Critical couplings of the tail (r − 2)²/r⁸ outside a hard core, from Birman–Schwinger traces

In the continuum in three dimensions, H = −∇² − g v(r) (ħ = 1, mass ½), with v(r) = (r − 2)²/r⁸ outside a hard core at r = 1, where the wavefunction vanishes. Bound states with ℓ = 0 appear at couplings g₁ < g₂ < …. Bound the first two from the sums Tₙ = Σⱼ gⱼ⁻ⁿ, then repeat for ℓ = 1 and for ℓ = 2.

Bounds are rounded outwards (lower ones down, upper ones up). Percentages come from the printed numbers.

At zero energy the decaying radial function is f/r, with f″ = −g v f and f(∞) = 1. It fits the core when the Jost function D(g) = f(1) vanishes. In f = Σ(−g)ⁿfₙ, with f₀ = 1, the step from v fₙ to fₙ₊₁ turns r^(−p) into r^(2−p)/((p − 2)(p − 1)). With D = Σ(−g)ⁿdₙ:

v f₀ = 1/r⁶ − 4/r⁷ + 4/r⁸
f₁ = 1/(20r⁴) − 2/(15r⁵) + 2/(21r⁶)
d₁ = 1/20 − 2/15 + 2/21 = 1/84 ≈ 0.01190476
v f₁ = 1/(20r¹⁰) − 1/(3r¹¹) + 29/(35r¹²) − 32/(35r¹³) + 8/(21r¹⁴)
f₂ = 1/(1440r⁸) − 1/(270r⁹) + 29/(3850r¹⁰) − 8/(1155r¹¹) + 2/(819r¹²)
d₂ = 1/1440 − 1/270 + 29/3850 − 8/1155 + 2/819 = 839/21621600 ≈ 0.00003880379
v f₂ = 1/(1440r¹⁴) − 7/(1080r¹⁵) + 10447/(415800r¹⁶) − 2696/(51975r¹⁷) + 13576/(225225r¹⁸) − 1688/(45045r¹⁹) + 8/(819r²⁰)
f₃ = 1/(224640r¹²) − 1/(28080r¹³) + 10447/(87318000r¹⁴) − 337/(1559250r¹⁵) + 1697/(7657650r¹⁶) − 844/(6891885r¹⁷) + 4/(140049r¹⁸)
d₃ = 3181/53330659200 ≈ 5.964674×10⁻⁸
d₄ ≈ 5.353511×10⁻¹¹, d₅ ≈ 3.146627×10⁻¹⁴, d₆ ≈ 1.302787×10⁻¹⁷

Decimals are shown rounded, and later steps use unrounded values. D is the determinant Π(1 − g/gⱼ) of a positive kernel, so T₁ = d₁, T₂ = d₁T₁ − 2d₂, and so on by Newton's identities:

T₂ = 1/7056 − 839/10810800 = 1213/18918900 ≈ 0.00006411578
T₃ = 1213/1589187600 − 839/1816214400 + 3181/17776886400 = 1712/3564636075 ≈ 4.802734×10⁻⁷
T₄ ≈ 5.717541×10⁻⁹ − 2.487935×10⁻⁹ + 7.100802×10⁻¹⁰ − 2.141404×10⁻¹⁰ ≈ 3.725546×10⁻⁹
T₅ ≈ 2.905961×10⁻¹¹, T₆ ≈ 2.268932×10⁻¹³

Positivity means Tₙ^(−1/n) < g₁ < Tₙ₋₁/Tₙ. By Bonferroni's inequalities, the first zero of D cut off at order n is a lower bound for odd n and an upper one for even n. A validated node count gives 128.046329 < g₁ < 128.046331, and brackets give each printed bound's relative error, from the middle of that interval.

n | Tₙ^(−1/n) | Tₙ₋₁/Tₙ | zero at order n
1 | 84 (34%) | none | 84 (34%)
2 | 124.8 (2.5%) | 186 (45%) | none
3 | 127.69 (0.28%) | 133.5 (4.3%) | 125.3 (2.1%)
4 | 127.997 (0.039%) | 128.92 (0.68%) | 128.28 (0.18%)
5 | 128.0389 (0.0058%) | 128.21 (0.13%) | 128.034 (0.0096%)
6 | 128.0451 (0.00096%) | 128.077 (0.024%) | 128.04682 (0.00038%)

Four traces also define a 2×2 Ritz problem, (T₁ − gT₂)(T₃ − gT₄) = (T₂ − gT₃)², or g² − 1652.749g + 195852.0 = 0. Its roots G₁ ≈ 128.49 and G₂ ≈ 1524.3 give g₁ ≤ 128.49, 2.0 times closer than T₃/T₄, and g₂ ≤ 1525. Taking G₂⁻⁴ ≈ 1.85×10⁻¹³ out of T₄ raises that trace's bound from 127.9978 to g₁ ≥ 127.9993, which removes 3.1% of its error. Taking G₁⁻² ≈ 0.000060571 out of T₂ gives g₂ ≥ 531, which is 19% below the node count's g₂ ≈ 655.69.

For ℓ = 1, the divisor is (p − 2)(p + 1):
v f₀ = 1/r⁶ − 4/r⁷ + 4/r⁸
f₁ = 1/(28r⁴) − 1/(10r⁵) + 2/(27r⁶)
d₁ = 1/28 − 1/10 + 2/27 = 37/3780 ≈ 0.009788360
v f₁ = 1/(28r¹⁰) − 17/(70r¹¹) + 583/(945r¹²) − 94/(135r¹³) + 8/(27r¹⁴)
f₂ = 1/(2464r⁸) − 17/(7560r⁹) + 583/(122850r¹⁰) − 47/(10395r¹¹) + 2/(1215r¹²)
d₂ = 1/2464 − 17/7560 + 583/122850 − 47/10395 + 2/1215 = 5347/194594400 ≈ 0.00002747767
d₃ ≈ 3.676876×10⁻⁸, d₄ ≈ 2.902573×10⁻¹¹
T₂ = 1369/14288400 − 5347/97297200 = 2087/51081030 ≈ 0.00004085665
T₃ = 77219/193086293400 − 197839/735566832000 + 8735819/79196028912000 ≈ 2.412646×10⁻⁷
T₄ ≈ 2.361585×10⁻⁹ − 1.122646×10⁻⁹ + 3.599058×10⁻¹⁰ − 1.161029×10⁻¹⁰ ≈ 1.482742×10⁻⁹
Then g² − 1963.650g + 291960.8 = 0, so 161.153 ≤ g₁ ≤ 162.06 and, from T₂, 599 ≤ g₂ ≤ 1802.

For ℓ = 2, the divisor is (p − 2)(p + 3):
v f₀ = 1/r⁶ − 4/r⁷ + 4/r⁸
f₁ = 1/(36r⁴) − 2/(25r⁵) + 2/(33r⁶)
d₁ = 1/36 − 2/25 + 2/33 = 83/9900 ≈ 0.008383838
v f₁ = 1/(36r¹⁰) − 43/(225r¹¹) + 1217/(2475r¹²) − 464/(825r¹³) + 8/(33r¹⁴)
f₂ = 1/(3744r⁸) − 43/(28350r⁹) + 1217/(371250r¹⁰) − 29/(9075r¹¹) + 2/(1683r¹²)
d₂ = 1/3744 − 43/28350 + 1217/371250 − 29/9075 + 2/1683 ≈ 0.00002121549
d₃ ≈ 2.594556×10⁻⁸, d₄ ≈ 1.882517×10⁻¹¹
T₂ = 6889/98010000 − 6433447/151621470000 ≈ 0.00002785777
T₃ ≈ 2.335550×10⁻⁷ − 1.778672×10⁻⁷ + 7.783667×10⁻⁸ ≈ 1.335245×10⁻⁷
T₄ ≈ 1.1194477×10⁻⁹ − 5.910162×10⁻¹⁰ + 2.175234×10⁻¹⁰ − 7.53007×10⁻¹¹ ≈ 6.706542×10⁻¹⁰
Then g² − 2227.921g + 402031.7 = 0, so 196.51 ≤ g₁ ≤ 198.1 and, from T₂, 650 ≤ g₂ ≤ 2030.

In these two cases node counts give g₁ ≈ 161.247 and 196.69, and g₂ ≈ 736.34 and 807.10, so g₂/g₁ goes from 5.12 to 4.57 and 4.10. Bargmann's 1/T₁ now falls short of g₁ by 37% and 39%, and T₂^(−1/2) by 3.0% and 3.7%. Since 198.1 < 531, the first ℓ = 2 level binds before the second ℓ = 0 level.